Two-electron density-matrix bounds for trans-diazene (HNNH) with N1–N2 at 1.8 Å, (12e, 10o)

The model geometry is planar C2h, with these bond lengths in Å: N1–N2 1.23; N1–H1, N2–H2 1.04. Angle: H1–N1–N2 107°. Dihedral: H1–N1–N2–H2 180°. From there N1–N2 is set to 1.8 Å, the pieces moving rigidly. H is the Coulomb Hamiltonian of 12 electrons in the 10 natural orbitals of a ¹Ag CASSCF/def2-SVP solution, with 2 inner orbitals (1 ag, 1 bu) kept full. This finite model is defined by its integrals in double precision, and its lower bounds say nothing about the continuum.

Orbitals (C2h labels; main atomic weights):
1 (ag): mainly s; N 2s 86%, N 2p 11%
2 (bu): σ*(N1–N2); N 2s 73%, N 2p 26%
3 (bu): mixed; N 2p 54%, H 1s 36%
4 (ag): mixed; N 2p 59%, H 1s 37%
5 (ag): σ(N1–N2); N 2p 99%
6 (au): π(N1–N2); N 2p 99%
7 (bg): π*(N1–N2); N 2p 100%
8 (bu): σ*(N1–N2); N 2p 91%, N 2s 9%
9 (ag): σ*(N–H); H 1s 55%, N 2p 30%
10 (bu): σ*(N–H); H 1s 60%, N 2p 27%

The determinant Φ with occupations |2222220000⟩ lies at −109.6707 hartree. E is H's lowest singlet eigenvalue, in millihartree (mEh) from there, and −E will be called the correlation energy. How closely does each positivity condition bound E, and what does it forbid?

Energy bounds are rounded outwards (lower ones down, upper ones up). The gaps and percentages that follow come from the printed numbers, and are rounded down where marked ≥.

⟨H⟩ is linear in the one- and two-electron density matrices (the moments), so its minimum under conditions that every state obeys is a lower bound, here certified in interval arithmetic. The minimizing moments are called the optimum. With annihilators a, occupations n = a†a and their total N, ⟨B†B⟩ ≥ 0 for any linear combination B of monomials aa (D), a†a† (Q) or a†a (G). For aaa (T1) or a†aa (T2), the three-electron terms cancel in ⟨B†B + BB†⟩ ≥ 0. The moments are spin-invariant, and obey the sum rules ⟨X(N − 12)⟩ = ⟨XS_z⟩ = 0 for X = 1 or a†a. So the 12 electrons form 21 singlet and 45 triplet pairs, and the 8 holes 10 and 18. The 803 distinct moments fill blocks of these sizes.
operators | Ag | Bg | Au | Bu
D, Q, spin 0 | 22 | 8 | 8 | 17
D, Q, spin 1 | 12 | 8 | 8 | 17
G, spin 0 | 34 | 16 | 16 | 34
G, spin 1 | 34 | 16 | 16 | 34
T1, spin 1/2 | 100 | 65 | 65 | 100
T1, spin 3/2 | 32 | 28 | 28 | 32
T2, spin 1/2 | 304 | 196 | 196 | 304
T2, spin 3/2 | 132 | 93 | 93 | 132

H couples Φ by V = 213 mEh to a function with occupations |2222202000⟩ that lies Δ = 245 above it, so those two alone reach about Δ/2 − √(V² + Δ²/4) = −123. Full CI (3,620 ¹Ag functions) gives a state Ψ with the leading weights |2222220000⟩ 0.742, |2222202000⟩ 0.138, |2222111100⟩ 0.038, |2222020200⟩ 0.027, |2222002200⟩ 0.016, |2211220011⟩ 0.0076 and occupations 1.996, 1.993, 1.975, 1.972, 1.864, 1.635, 0.369, 0.141, 0.028, 0.027. Ψ proves E ≤ −258.80 and is numerically exact, so a lower bound's gap to that is its own slack. Among cheaper upper bounds, CISD (102 functions) gives −221, CISDT (479 functions) gives −222 and CISDTQ (1,449 functions) gives −256.91.

In the ladder, Pauli caps each spin orbital at one electron. An eigenvalue is the least value of a condition's mean square over B with coefficients of norm 1, and the last column has those below −10⁻⁵ of the next two conditions, at each optimum.
conditions | E ≥ | gap | gap over −E | seconds | eigenvalues
D | −16210 | 15951.2 | 6164% | 0.5 | Q −5.0, G −30
D+Pauli | −11603 | 11344.2 | 4383% | 0.4 | Q −1.0, G −9.5
DQ | −2696 | 2437.2 | 942% | 0.5 | G −2.9, T1 −0.50
DG | −350.9 | 92.1 | 36% | 0.6 | Q −0.20, T1 −0.19
DQG | −287.9 | 29.1 | 11% | 0.8 | T1 −0.021, T2 −0.038
DQG+T1 | −275.83 | 17.03 | 6.6% | 1.8 | T2 −0.013
DQG+T2 | −261.27 | 2.47 | 0.95% | 13 | –
DQG+T1+T2 | −261.27 | 2.47 | 0.95% | 14 | –

D alone lets orbital 3 [mixed] hold 3.53 electrons, and Pauli closes 29% of the D gap.

The D+Pauli optimum violates Q, for example on orbitals 2 [σ*(N1–N2)] and 3 [mixed]. For B = a†₂↑a†₃↑, B†B = (1−n₂↑)(1−n₃↑) = 1 − n₂↑ − n₃↑ + n₂↑n₃↑ has the rounded mean 0.000 in Ψ, but −0.813 in that optimum. In all, Q closes 79% of the D+Pauli gap. Imposing this inequality alone gives E ≥ −11546, or 0.6% of the gain from Q. All of Q on these 2 orbitals gives E ≥ −11520, or 0.9% of that gain.

The DQ optimum violates G, for example on orbitals 6 [π(N1–N2)] and 7 [π*(N1–N2)]. Take B₁ = a†₇↑a₆↓ and B₂ = a†₆↑a₇↓.
rounded mean of | Ψ | DQ
B₁†B₁ = n₆↓(1−n₇↑) = n₆↓ − n₆↓n₇↑ | 0.801 | −0.239
B₂†B₂ = (1−n₆↑)n₇↓ = n₇↓ − n₆↑n₇↓ | 0.168 | −0.239
B₁†B₂ = a†₆↓a₇↑a†₆↑a₇↓ = −a†₆↑a†₆↓a₇↓a₇↑ | 0.352 | 1.228
The last column's −0.239 for B₁ is already impossible, and the cross term makes it worse. For B = B₁ − B₂, ⟨B†B⟩ = −0.239 − 0.239 − 2×1.228 = −2.934, against 0.265 in Ψ. In all, G closes 99% of the DQ gap. Imposing this 2×2 block alone gives E ≥ −2677, or 0.8% of the gain from G. All of G on these 2 orbitals gives E ≥ −2664, or 1.3% of that gain.

The DG optimum violates Q, for example on orbitals 6 [π(N1–N2)] and 7 [π*(N1–N2)]. Take B₁ = a†₇↑a†₇↓ and B₂ = a†₆↑a†₆↓.
rounded mean of | Ψ | DG
B₁†B₁ = (1−n₇↑)(1−n₇↓) = 1 − n₇↑ − n₇↓ + n₇↑n₇↓ | 0.793 | 0.677
B₂†B₂ = (1−n₆↑)(1−n₆↓) = 1 − n₆↑ − n₆↓ + n₆↑n₆↓ | 0.160 | 0.130
B₁†B₂ = a₇↓a₇↑a†₆↑a†₆↓ = a†₆↑a†₆↓a₇↓a₇↑ | −0.352 | −0.345
In the last column the cross term's size exceeds the Cauchy–Schwarz limit √(0.677×0.130) = 0.297. For B = B₁ + 2B₂, ⟨B†B⟩ = 0.677 + 4×0.130 − 4×0.345 = −0.183, against 0.025 in Ψ. In all, Q closes 68% of the DG gap. Imposing this 2×2 block alone gives E ≥ −350.3, or 1.0% of the gain from Q. All of Q on these 2 orbitals gives E ≥ −349.2, or 2.7% of that gain.

The DQG optimum violates T1, for example on orbitals 5 [σ(N1–N2)], 6 [π(N1–N2)], 7 [π*(N1–N2)] and 8 [σ*(N1–N2)]. Take B₁ = a₇↓a₇↑a₅↑ and B₂ = a₈↑a₇↑a₆↓ (braces are anticommutators).
rounded mean of | Ψ | DQG
{B₁†, B₁} = n₅↑n₇↑n₇↓ + (1−n₅↑)(1−n₇↑)(1−n₇↓) = 1 − n₅↑ − n₇↑ − n₇↓ + n₅↑n₇↑ + n₅↑n₇↓ + n₇↑n₇↓ | 0.175 | 0.184
{B₂†, B₂} = n₆↓n₇↑n₈↑ + (1−n₆↓)(1−n₇↑)(1−n₈↑) | 0.004 | −0.002
{B₁†, B₂} = [n₇↑ + (1−n₇↑)]a†₅↑a†₇↓a₈↑a₆↓ = a†₅↑a†₇↓a₈↑a₆↓ | −0.017 | −0.039
The last column's −0.002 for B₂ is already impossible, and the cross term makes it worse. For B = B₁ + 3B₂, ⟨B†B + BB†⟩ = 0.184 − 9×0.002 − 6×0.039 = −0.068, against 0.109 in Ψ. In all, T1 closes 41% of the DQG gap. Imposing this 2×2 block alone gives E ≥ −287.4, or 4.1% of the gain from T1. All of T1 on these 4 orbitals gives E ≥ −286.8, or 9.1% of that gain.

The DQG optimum violates T2, for example on orbitals 5 [σ(N1–N2)], 6 [π(N1–N2)] and 8 [σ*(N1–N2)]. Take B₁ = a†₈↓a₈↑a₅↑ and B₂ = a†₆↓a₆↑a₅↑.
rounded mean of | Ψ | DQG
{B₁†, B₁} = n₅↑n₈↑(1−n₈↓) + (1−n₅↑)(1−n₈↑)n₈↓ = n₈↓ + n₅↑n₈↑ − n₅↑n₈↓ − n₈↑n₈↓ | 0.015 | 0.006
{B₂†, B₂} = n₅↑n₆↑(1−n₆↓) + (1−n₅↑)(1−n₆↑)n₆↓ | 0.005 | 0.002
{B₁†, B₂} = [n₅↑ + (1−n₅↑)]a†₆↓a†₈↑a₈↓a₆↑ = a†₆↓a†₈↑a₈↓a₆↑ | 0.004 | 0.011
In the last column the cross term's size exceeds the Cauchy–Schwarz limit √(0.006×0.002) = 0.003. For B = B₁ − B₂, ⟨B†B + BB†⟩ = 0.006 + 0.002 − 2×0.011 = −0.014, against 0.012 in Ψ. In all, T2 closes 92% of the DQG gap. Imposing this 2×2 block alone gives E ≥ −287.6, or 1.1% of the gain from T2. All of T2 on these 3 orbitals gives E ≥ −287.5, or 1.5% of that gain.

T2 closes 85% of the DQG+T1 gap. Its eigenvalue −0.013 at that optimum belongs to B = 0.66 a†₆↓a₇↓a₆↑ − 0.40 n₆↑a₇↑ + 0.27 n₆↓a₇↑ − 0.22 a†₅↓a₈↓a₆↑ + 0.20 a†₈↓a₈↑a₇↓ + …

The optima's moments, here and above, are uncertified. In this selection, n with no arrow counts both spins, and S is an orbital's spin.
rounded mean of | Ψ | DQG+T1+T2 | DQG+T1 | DQG | DQ
n₁ | 1.996 | 1.995 | 1.985 | 1.984 | 1.632
n₂ | 1.993 | 1.992 | 1.982 | 1.980 | 1.474
n₃ | 1.975 | 1.974 | 1.971 | 1.969 | 1.480
n₄ | 1.972 | 1.972 | 1.964 | 1.960 | 1.311
n₅ | 1.864 | 1.858 | 1.860 | 1.852 | 1.050
n₆ | 1.635 | 1.643 | 1.664 | 1.664 | 1.008
n₇ | 0.369 | 0.363 | 0.360 | 0.375 | 1.007
n₈ | 0.141 | 0.147 | 0.149 | 0.152 | 0.986
n₉ | 0.028 | 0.029 | 0.033 | 0.033 | 1.020
n₁₀ | 0.027 | 0.028 | 0.031 | 0.032 | 1.032
a†₇↑a†₇↓a₆↓a₆↑ | −0.352 | −0.347 | −0.339 | −0.336 | −1.228
a†₈↑a†₈↓a₅↓a₅↑ | −0.196 | −0.199 | −0.196 | −0.200 | −0.173
a†₉↑a†₉↓a₄↓a₄↑ | −0.054 | −0.055 | −0.061 | −0.061 | 0.347
S₅·S₆ | −0.026 | −0.028 | −0.025 | −0.033 | 0.000
S₅·S₈ | −0.012 | −0.012 | −0.024 | −0.029 | 0.178

So −261.27 ≤ E ≤ −258.80. CISD provably holds at least 221/287.9 ≥ 76.7% of the correlation energy by DQG, and 221/261.27 ≥ 84.5% by DQG+T1+T2.